Contact wells on a line

(a) A particle on the line has H = −d²/dx² − Σgᵢδ(x − xᵢ) (ħ²/2m = 1), with g = (1/2, 3, 3/2) at the points 0, 1, 2. Enclose the lowest energy E₀.
(b) As in (a), with g = (1/2, 3, 2).
(c) As in (a), with g = (1/2, 3, 3).

Bounds are rounded outwards (lower ones down, upper ones up). Gaps and percentages come from the rounded numbers as printed.

(a) At fixed values v on the wells, the least ∫(ψ′² + κ²ψ²) is κv·Mv. A stretch of length L adds coth κL to M's diagonal at both ends and −1/sinh κL between them, and a half-line adds 1. So E₀ ≥ −κ² exactly when κM − diag g ≥ 0, and as no off-diagonal entry is positive it is enough that κ(Mv)ᵢ ≥ gᵢvᵢ for one positive v. Rational e^κ makes M rational.

κ = ln 8 gives (coth, 1/sinh) = (65/63, 16/63) for L = 1. With v = (1, 1, 1),
  (16/9) ln 8 ≥ 1/2, as (Mv)₁ = 128/63 − 16/63 = 16/9
  (14/9) ln 8 ≥ 3, as (Mv)₂ = −16/63 + 130/63 − 16/63 = 14/9
  (16/9) ln 8 ≥ 3/2, as (Mv)₃ = −16/63 + 128/63 = 16/9
so E₀ ≥ −ln²8 > −4.33.

κ = ln 5 gives (coth, 1/sinh) = (13/12, 5/12) for L = 1. With v = (2, 7, 3),
  (5/4) ln 5 ≥ 1, as (Mv)₁ = 25/6 − 35/12 = 5/4
  (157/12) ln 5 ≥ 21, as (Mv)₂ = −5/6 + 91/6 − 5/4 = 157/12
  (10/3) ln 5 ≥ 9/2, as (Mv)₃ = −35/12 + 25/4 = 10/3
so E₀ ≥ −ln²5 > −2.60.

κ = ln(9/2) gives (coth, 1/sinh) = (85/77, 36/77) for L = 1. Then v = (1, 2, 1) has Mv = (90/77, 268/77, 90/77), and κv·Mv = (90/77 + 536/77 + 90/77) ln(9/2) < 1/2 + 12 + 3/2 = Σgv². So E₀ ≤ −ln²(9/2) < −2.26.

So −2.60 ≤ E₀ ≤ −2.26, a gap of 14% of |E₀|. Numerically (uncertified) E₀ ≈ −2.472. On the same scale the lower bounds −4.33 and −2.60 miss it by 75% and 5.2%, and the upper by 8.6%.

(b) κ = ln 8 gives (coth, 1/sinh) = (65/63, 16/63) for L = 1. With v = (1, 1, 1),
  (16/9) ln 8 ≥ 1/2, as (Mv)₁ = 128/63 − 16/63 = 16/9
  (14/9) ln 8 ≥ 3, as (Mv)₂ = −16/63 + 130/63 − 16/63 = 14/9
  (16/9) ln 8 ≥ 2, as (Mv)₃ = −16/63 + 128/63 = 16/9
so E₀ ≥ −ln²8 > −4.325.

κ = ln(11/2) gives (coth, 1/sinh) = (125/117, 44/117) for L = 1. With v = (1, 2, 1),
  (154/117) ln(11/2) ≥ 1/2, as (Mv)₁ = 242/117 − 88/117 = 154/117
  (412/117) ln(11/2) ≥ 6, as (Mv)₂ = −44/117 + 500/117 − 44/117 = 412/117
  (154/117) ln(11/2) ≥ 2, as (Mv)₃ = −88/117 + 242/117 = 154/117
so E₀ ≥ −ln²(11/2) > −2.907.

κ = ln 5 gives (coth, 1/sinh) = (13/12, 5/12) for L = 1. Then v = (1, 4, 2) has Mv = (5/12, 89/12, 5/2), and κv·Mv = (5/12 + 89/3 + 5) ln 5 < 1/2 + 48 + 8 = Σgv². So E₀ ≤ −ln²5 < −2.590.

So −2.907 ≤ E₀ ≤ −2.590, a gap of 12% of |E₀|. Numerically (uncertified) E₀ ≈ −2.5939. On the same scale the lower bounds −4.325 and −2.907 miss it by 67% and 12%, and the upper by 0.15%.

(c) κ = ln 8 gives (coth, 1/sinh) = (65/63, 16/63) for L = 1. With v = (1, 1, 1),
  (16/9) ln 8 ≥ 1/2, as (Mv)₁ = 128/63 − 16/63 = 16/9
  (14/9) ln 8 ≥ 3, as (Mv)₂ = −16/63 + 130/63 − 16/63 = 14/9
  (16/9) ln 8 ≥ 3, as (Mv)₃ = −16/63 + 128/63 = 16/9
so E₀ ≥ −ln²8 > −4.33.

κ = ln 6 gives (coth, 1/sinh) = (37/35, 12/35) for L = 1. With v = (1, 4, 4),
  (24/35) ln 6 ≥ 1/2, as (Mv)₁ = 72/35 − 48/35 = 24/35
  (236/35) ln 6 ≥ 12, as (Mv)₂ = −12/35 + 296/35 − 48/35 = 236/35
  (48/7) ln 6 ≥ 12, as (Mv)₃ = −48/35 + 288/35 = 48/7
so E₀ ≥ −ln²6 > −3.22.

κ = ln(11/2) gives (coth, 1/sinh) = (125/117, 44/117) for L = 1. Then v = (0, 1, 1) has Mv = (−44/117, 206/117, 22/13), and κv·Mv = (206/117 + 22/13) ln(11/2) < 3 + 3 = Σgv². So E₀ ≤ −ln²(11/2) < −2.90.

So −3.22 ≤ E₀ ≤ −2.90, a gap of 10% of |E₀|. Numerically (uncertified) E₀ ≈ −3.106. On the same scale the lower bounds −4.33 and −3.22 miss it by 39% and 3.7%, and the upper by 6.6%.